Energy bounds for the spin-3/2 XXZ chain with bronze-mean bonds

An infinite chain has spins Sₙ of length 3/2 (ħ = 1). A bond of type A adds SˣₙSˣₙ₊₁ + SʸₙSʸₙ₊₁ + 2 SᶻₙSᶻₙ₊₁ to H, and one of type B adds 0.75 (SˣₙSˣₙ₊₁ + SʸₙSʸₙ₊₁) + 1.5 SᶻₙSᶻₙ₊₁. The letters are those of the infinite word that A → AAAB, B → A generates. Bound the ground-state energy per site, e.

Bounds are rounded outwards (lower ones down, upper ones up). Gaps come from the printed bounds.

The word begins AAABAAABAAABAAAABAAABAAA. The letter counts transform by [[3, 1], [1, 0]], with leading eigenvalue (3 + √13)/2, so A and B have frequencies (1 + √13)/6 and (5 − √13)/6. Counting longer words in the substituted ones gives theirs likewise. Share each term equally among the windows of three spins that hold it. H is the sum of the windows' operators, so e is at least the mean of their lowest levels.

bonds | frequency | operator | lowest level
AA | (−2 + √13)/3 | 0.5 (Sˣ₁Sˣ₂ + Sʸ₁Sʸ₂) + Sᶻ₁Sᶻ₂ + 0.5 (Sˣ₂Sˣ₃ + Sʸ₂Sʸ₃) + Sᶻ₂Sᶻ₃ | −4.8383
AB | (5 − √13)/6 | 0.5 (Sˣ₁Sˣ₂ + Sʸ₁Sʸ₂) + Sᶻ₁Sᶻ₂ + 0.375 (Sˣ₂Sˣ₃ + Sʸ₂Sʸ₃) + 0.75 Sᶻ₂Sᶻ₃ | −4.2380
BA | (5 − √13)/6 | 0.375 (Sˣ₁Sˣ₂ + Sʸ₁Sʸ₂) + 0.75 Sᶻ₁Sᶻ₂ + 0.5 (Sˣ₂Sˣ₃ + Sʸ₂Sʸ₃) + Sᶻ₂Sᶻ₃ | −4.2380

So e ≥ −4.5593.

On four spins equal shares give −4.5294. Shares may depend on the word, if they still add up along the chain. These optimized and rounded ones do better:

bonds | frequency | operator | lowest level
AAA | (−3 + √13)/2 | 0.3 (Sˣ₁Sˣ₂ + Sʸ₁Sʸ₂) + 0.1 Sᶻ₁Sᶻ₂ + 0.4 (Sˣ₂Sˣ₃ + Sʸ₂Sʸ₃) + 1.8 Sᶻ₂Sᶻ₃ + 0.3 (Sˣ₃Sˣ₄ + Sʸ₃Sʸ₄) + 0.1 Sᶻ₃Sᶻ₄ | −4.7488
AAB | (5 − √13)/6 | 0.3 (Sˣ₁Sˣ₂ + Sʸ₁Sʸ₂) + 0.1 Sᶻ₁Sᶻ₂ + 0.45 (Sˣ₂Sˣ₃ + Sʸ₂Sʸ₃) + 1.8 Sᶻ₂Sᶻ₃ + 0.25 (Sˣ₃Sˣ₄ + Sʸ₃Sʸ₄) + 0.05 Sᶻ₃Sᶻ₄ | −4.6491
ABA | (5 − √13)/6 | 0.25 (Sˣ₁Sˣ₂ + Sʸ₁Sʸ₂) + 0.1 Sᶻ₁Sᶻ₂ + 0.25 (Sˣ₂Sˣ₃ + Sʸ₂Sʸ₃) + 1.4 Sᶻ₂Sᶻ₃ + 0.25 (Sˣ₃Sˣ₄ + Sʸ₃Sʸ₄) + 0.1 Sᶻ₃Sᶻ₄ | −3.7760
BAA | (5 − √13)/6 | 0.25 (Sˣ₁Sˣ₂ + Sʸ₁Sʸ₂) + 0.05 Sᶻ₁Sᶻ₂ + 0.45 (Sˣ₂Sˣ₃ + Sʸ₂Sʸ₃) + 1.8 Sᶻ₂Sᶻ₃ + 0.3 (Sˣ₃Sˣ₄ + Sʸ₃Sʸ₄) + 0.1 Sᶻ₃Sᶻ₄ | −4.6491

So e ≥ −4.4764.

From above, cut the chain into blocks in symmetrized ground states, so that cut bonds average to zero. For example, open blocks have ground energies −5.303 for A, −3.977 for B, −14.419 for AAA, −13.195 for AAB and −13.291 for ABA. Optimized cuts give e ≤ −2.501 for blocks of up to 2 spins, −3.413 for 4, −3.758 for 6 and −3.940 for 8. With up to six, the main blocks are ABAAA (29% of the spins), AAABA (29%) and AAAA (21%). After 6 substitutions A and B become blocks of 1549 and 469 spins that tile the chain with the frequencies of A and B. On them, matrix-product states of bond dimension 16 have energies of at most −6905.85 and −2088.95, so the mean energy over the mean length gives e ≤ −4.457.

In the optimized lower bounds below, each window may pass to the next any operator on their common spins, which can beat the shares printed above. A gap is the distance to −4.457, as a fraction of |e| ≈ 4.457.

spins | words | equal shares | gap | optimized | gap | time
3 | 3 | −4.5593 | 2.3% | −4.479 | 0.49% | 0.5 s
4 | 4 | −4.5294 | 1.6% | −4.474 | 0.38% | 2 s

Hence −4.474 ≤ e ≤ −4.457. The lower bound comes from the optimized windows of four spins in this table, by a separate certificate that is not printed.